Temple and Schur bounds for Fe₄ as a centred triangle

All 4 sites are Fe³⁺ (s = 5/2). H = Σ J Sᵢ·Sⱼ over 6 bonds (model values, cm⁻¹):
J = 50 on 2–4
J = 40 on 2–3
J = 20 on 3–4
J = 12 on 1–2
J = 10 on 1–3
J = 9 on 1–4
Bound E(S), the lowest energy of total spin S, and find the ground state's spin.

Bounds are rounded outwards (lower ones down, upper ones up), and the squared elements w and the terms of Schur's sum are rounded up. Errors and differences come from the printed numbers.

With S(…) summing spins, H is H₀ = 20 S₃·S₄ + 40 S₂·S(3,4) + 10 S₁·S(2,3,4) plus V = 2 S₁·S₂ − S₁·S₄ + 10 S₂·S₄. If S(3,4) and S(2,3,4) have spins a and b, H₀ has Kambe's levels ε = −10 a(a+1) + 15 b(b+1) + 5 S(S+1) − 393.75. Piece by piece,
  2 S₂·S(1,4) ≥ −2×(5/2)×(5 + 1) = −30
  −S₁·S₄ ≥ −(5/2)×(5/2) = −6.25
  8 S₂·S₄ ≥ −8×(5/2)×(5/2 + 1) = −70
Pairs in several pieces get their full J: 8 + 2 = 10 on 2–4. So V ≥ −30 − 6.25 − 70 = −106.25.

By Weyl, a sector's nth level is at least its nth ε − 106.25; ρ is this bound for n = 2. Its first Kambe state has ⟨H⟩ = η ≥ E, where each bond of V adds J × projection factors × the dot product of the groups it joins. V's squared elements w to other states follow from 6j symbols, and only nonzero ones are listed. Temple gives E ≥ η − Σw/(ρ − η) if η < ρ. The Schur complement gives E ≥ L if L < ρ and Σ w/(ε − 106.25 − L) ≤ η − L.

S = 0, 6 multiplets: (a, b) = (5, 5/2) at ε = −562.5, (4, 5/2) at −462.5, (3, 5/2) at −382.5, (2, 5/2) at −322.5, …
  η = −562.5 + 2×(−5/7)×(−35/4) − 1×(6/7)×(−35/4) + 10×(1/2)×(−15) = −617.5, and ρ = −568.75.
  To (4, 5/2) at −462.5: w = (−1 − 10)²×275/144 < 231.1
  Temple: E ≥ −617.5 − 231.1/48.75 ≥ −622.25.
  Schur: L = −621.86 works, as 231.1/53.11 ≤ 4.352 ≤ 4.36.

S = 1, 15 multiplets: (a, b) = (5, 5/2) at ε = −552.5, (4, 3/2) at −527.5, (4, 5/2) at −452.5, (3, 3/2) at −447.5, …
  η = −552.5 + 2×(−5/7)×(−31/4) − 1×(6/7)×(−31/4) + 10×(1/2)×(−15) = −8537/14, between −609.786 and −609.785, and ρ = −633.75.
  To (4, 3/2) at −527.5: w < 1.426
  To (4, 5/2) at −452.5: w = (−31×1 − 35×10)²×11/7056 < 226.3
  To (5, 7/2) at −447.5: w = (2×2 + 1)²×75/98 < 19.14
  To (4, 7/2) at −347.5: w < 0.009449
  Temple fails, as η ≥ ρ.
  Schur: L = −633.82 works, as 1.426/0.07 + 226.3/75.07 + 19.14/80.07 + 0.009449/180.07 ≤ 20.372 + 3.015 + 0.24 + 0.001 = 23.628 ≤ 24.034.

S = 2, 21 multiplets: (a, b) = (5, 5/2) at ε = −532.5, (4, 3/2) at −507.5, (3, 1/2) at −472.5, (4, 5/2) at −432.5, …
  η = −532.5 + 2×(−5/7)×(−23/4) − 1×(6/7)×(−23/4) + 10×(1/2)×(−15) = −8321/14, between −594.358 and −594.357, and ρ = −613.75.
  To (4, 3/2) at −507.5: w < 3.667
  To (4, 5/2) at −432.5: w = (−23×1 − 35×10)²×11/7056 < 216.9
  To (5, 7/2) at −427.5: w = (2×2 + 1)²×405/196 < 51.66
  To (4, 7/2) at −327.5: w < 0.02552
  Temple fails, as η ≥ ρ.
  Schur: L = −613.98 works, as 3.667/0.23 + 216.9/75.23 + 51.66/80.23 + 0.02552/180.23 ≤ 15.944 + 2.884 + 0.644 + 0.001 = 19.473 ≤ 19.622.

Diagonalization certifies −619.58683 ≤ E(0) ≤ −619.58682. Errors from that upper end, relative to η − E ≈ −617.5 + 619.58682 = 2.08682, with Schur and Ritz keeping the lowest Kambe states exactly:
  Weyl: ≥ −668.75 (2356%)
  Temple: ≥ −622.25 (128%)
  1 state: ≥ −621.86 (109%), ≤ −617.5 (100%)
  2 states: ≥ −619.625 (1.8%), ≤ −619.517 (3.3%)
  3 states: ≥ −619.58759 (0.037%), ≤ −619.5849 (0.092%)
Second-order perturbation theory, −617.5 − 231.1/100 ≈ −619.81, is too low by 11% of η − E.

For other spins Weyl gives E(3) ≥ −608.75 from (5, 5/2), E(4) ≥ −568.75 from (5, 5/2), E(5) ≥ −518.75 from (5, 5/2), and no less for the rest. That leaves S = 0 and 1 open. With every sector diagonalized, E(0) ≤ −619.58682 and any other spin has E ≥ −612.09, so 0 is lowest, by at least 7.49682 cm⁻¹.